Where Temple's bound loses for ¹Σ⁺ and ³Σ⁺ in NeC¹⁴⁺ at R = 1 bohr

Two electrons move in the continuum around fixed nuclei: Ne and C are a distance R apart, where R = 1. In atomic units Ĥ = h₁ + h₂ + 1/r₁₂, with h = −∇²/2 − 10/r_Ne − 6/r_C. Energies omit the nuclear repulsion, 60/1 = 60. The point group is C∞v, of whose rotations about the z axis only multiples of 45° are used to sort the states. In each of the sectors ¹Σ⁺ (totally symmetric) and ³Σ⁺, the levels are E₀ ≤ E₁ ≤ …, with each multiplet counted once. How is a trial function's residual spread over kinetic energy, and what does weighting it gain?

Bounds are rounded outwards (lower ones and ρ down, upper ones up), and gaps and percentages come from the printed numbers. Gaps, w and w·m are rounded up, and shares of ‖r‖² down.

Certified lower bounds on the levels of h include −56.018 (1σ), −28.238 (2σ), −19.829 (3σ) and −17.108 (4σ). Their sums bound the levels of Ĥ, as the repulsion is positive. Bazley's projection, 1/r₁₂ ≥ (Q r₁₂ Q)⁻¹ with Q spanned by the pairs of 26 orbitals, restores part of it:

sector | some low configurations without repulsion | Bazley's E₀ ≥ | Bazley's E₁ ≥
¹Σ⁺ | (1σ)² −112.036, 1σ 2σ −84.256, 1σ 3σ −75.847 | −106.611 | −83.193
³Σ⁺ | 1σ 2σ −84.256, 1σ 3σ −75.847, 1σ 4σ −73.126 | −83.199 | −73.880

For a normalized ψ of K symmetrized correlated Gaussians, λ = ⟨Ĥ⟩ is an upper bound and r = (Ĥ − λ)ψ is the residual. If λ < ρ ≤ E₁, then (Ĥ − E₀)(Ĥ − ρ) ≥ 0, which gives Temple's E₀ ≥ λ − ‖r‖²/(ρ − λ). Even with half its kinetic energy, h is certified to stay above −119. So with T the electrons' kinetic energy and any s > 0, Ĥ + c ≥ (T + s)/2 for c = 238 + s/2. Dividing the product by Ĥ + c discounts the residual's short wavelengths, and gives the weighted bound E₀ ≥ λ − μ(ρ + c)/(ρ − λ) for a certified μ ≥ 2⟨r|(T + s)⁻¹|r⟩. Both norms are rounded up far enough to cover the rounding of λ.

Both norms come from m(t) = ⟨r|exp(−tT)|r⟩, in which kinetic energies above about 1/t are damped: ‖r‖² = m(0), and μ must be at least 2∫exp(−st)m(t)dt over t > 0. That integrand is convex, so trapezoids overestimate it, and any μ ≥ Σ w·m will do. The weight w is exp(−st) times the lengths of the intervals beside t, with 2/s for the unbounded one. Each sector's first table has m for several bases, and that sum for the largest, all rounded up. Its second compares some smaller bases' gaps with their error, estimated by the height δ of their λ above the best one.

¹Σ⁺ has ρ = −83.2, s = 50 and c = 263:

t | m, K = 8 | m, K = 32 | m, K = 128 | w | w·m
0 | 1130 | 166 | 48.3 | 1.00×10⁻⁸ | 4.83×10⁻⁷
1×10⁻⁸ | not computed | not computed | 11.4 | 5.00×10⁻⁸ | 5.70×10⁻⁷
5×10⁻⁸ | not computed | not computed | 1.56 | 1.90×10⁻⁷ | 2.97×10⁻⁷
2×10⁻⁷ | not computed | 28.1 | 0.180 | 9.50×10⁻⁷ | 1.71×10⁻⁷
1×10⁻⁶ | not computed | 7.63 | 0.0353 | 4.80×10⁻⁶ | 1.70×10⁻⁷
5×10⁻⁶ | 337 | 2.56 | 0.0113 | 1.90×10⁻⁵ | 2.15×10⁻⁷
2×10⁻⁵ | 128 | 0.904 | 0.00519 | 9.50×10⁻⁵ | 4.94×10⁻⁷
0.0001 | 41.8 | 0.228 | 0.00189 | 0.000478 | 9.04×10⁻⁷
0.0005 | 10.3 | 0.0601 | 0.000438 | 0.00186 | 8.15×10⁻⁷
0.002 | 2.06 | 0.0130 | 7.46×10⁻⁵ | 0.00860 | 6.42×10⁻⁷
0.01 | 0.230 | 0.00203 | 5.88×10⁻⁶ | 0.0292 | 1.72×10⁻⁷

The sum is at most 4.94×10⁻⁶. With μ = 4.94×10⁻⁶ and λ = −105.9269183 the gap is 4.94×10⁻⁶·179.8/22.7269183 ≤ 0.0000391, against Temple's 48.3/22.7269183 ≤ 2.13. So E₀ ∈ [−105.9269574, −105.9269183].

K | λ | δ | ‖r‖² | μ | Temple gap/δ | weighted gap/δ
2 | −103.810 | 2.12 | 5070 | 4.67 | 116 | 19
4 | −105.430 | 0.497 | 3440 | 1.17 | 311 | 19
8 | −105.892 | 0.0349 | 1130 | 0.0879 | 1427 | 20
16 | −105.9234 | 0.00352 | 522 | 0.00914 | 6526 | 21
32 | −105.92668 | 0.000238 | 166 | 0.000623 | 30690 | 21

³Σ⁺ has ρ = −73.88, s = 50 and c = 263:

t | m, K = 8 | m, K = 32 | m, K = 128 | w | w·m
0 | 1710 | 342 | 45.7 | 5.00×10⁻⁸ | 2.29×10⁻⁶
5×10⁻⁸ | not computed | not computed | 7.24 | 2.00×10⁻⁷ | 1.45×10⁻⁶
2×10⁻⁷ | not computed | not computed | 2.02 | 9.50×10⁻⁷ | 1.92×10⁻⁶
1×10⁻⁶ | not computed | 120 | 0.531 | 4.80×10⁻⁶ | 2.55×10⁻⁶
5×10⁻⁶ | not computed | 38.8 | 0.150 | 1.90×10⁻⁵ | 2.85×10⁻⁶
2×10⁻⁵ | 764 | 12.3 | 0.0489 | 9.50×10⁻⁵ | 4.65×10⁻⁶
0.0001 | 269 | 3.20 | 0.0129 | 0.000478 | 6.17×10⁻⁶
0.0005 | 55.9 | 0.716 | 0.00320 | 0.00186 | 5.96×10⁻⁶
0.002 | 11.8 | 0.164 | 0.000841 | 0.00860 | 7.24×10⁻⁶
0.01 | 1.80 | 0.0323 | 0.000130 | 0.0292 | 3.80×10⁻⁶

The sum is at most 3.89×10⁻⁵. With μ = 3.89×10⁻⁵ and λ = −83.183926 the gap is 3.89×10⁻⁵·189.12/9.303926 ≤ 0.000791, against Temple's 45.7/9.303926 ≤ 4.92. So E₀ ∈ [−83.184717, −83.183926].

K | λ | δ | ‖r‖² | μ | Temple gap/δ | weighted gap/δ
2 | −78.968 | 4.22 | 3230 | 6.05 | 150 | 53
4 | −82.033 | 1.15 | 2400 | 1.99 | 256 | 40
8 | −82.953 | 0.231 | 1710 | 0.496 | 816 | 45
16 | −83.149 | 0.0349 | 710 | 0.0636 | 2195 | 37

At most 2.72 m(t) of ‖r‖² can lie at kinetic energies T < 1/t, so the rest lies higher. That share is shown for the largest basis, using a lower bound on its ‖r‖². The table also gives the factors by which the error and the two norms fall as K grows, and the enclosure's width relative to the ionization energy (the ion's ground energy, from a separate trial function, less this level's upper bound: −56.008 + 105.926 = 49.918 for ¹Σ⁺, −56.008 + 83.183 = 27.175 for ³Σ⁺).

sector | share of ‖r‖² | K | δ falls by | μ by | ‖r‖² by | width | seconds for the largest basis
¹Σ⁺ | 1 − 2.72·1.56/48.1 ≥ 91% at T > 20000000 | 8 → 32 | 147 | 141 | 6.8 | 0.000078% | 9.4
³Σ⁺ | 1 − 2.72·2.02/45.6 ≥ 87% at T > 5000000 | 4 → 16 | 33 | 31 | 3.4 | 0.0029% | 13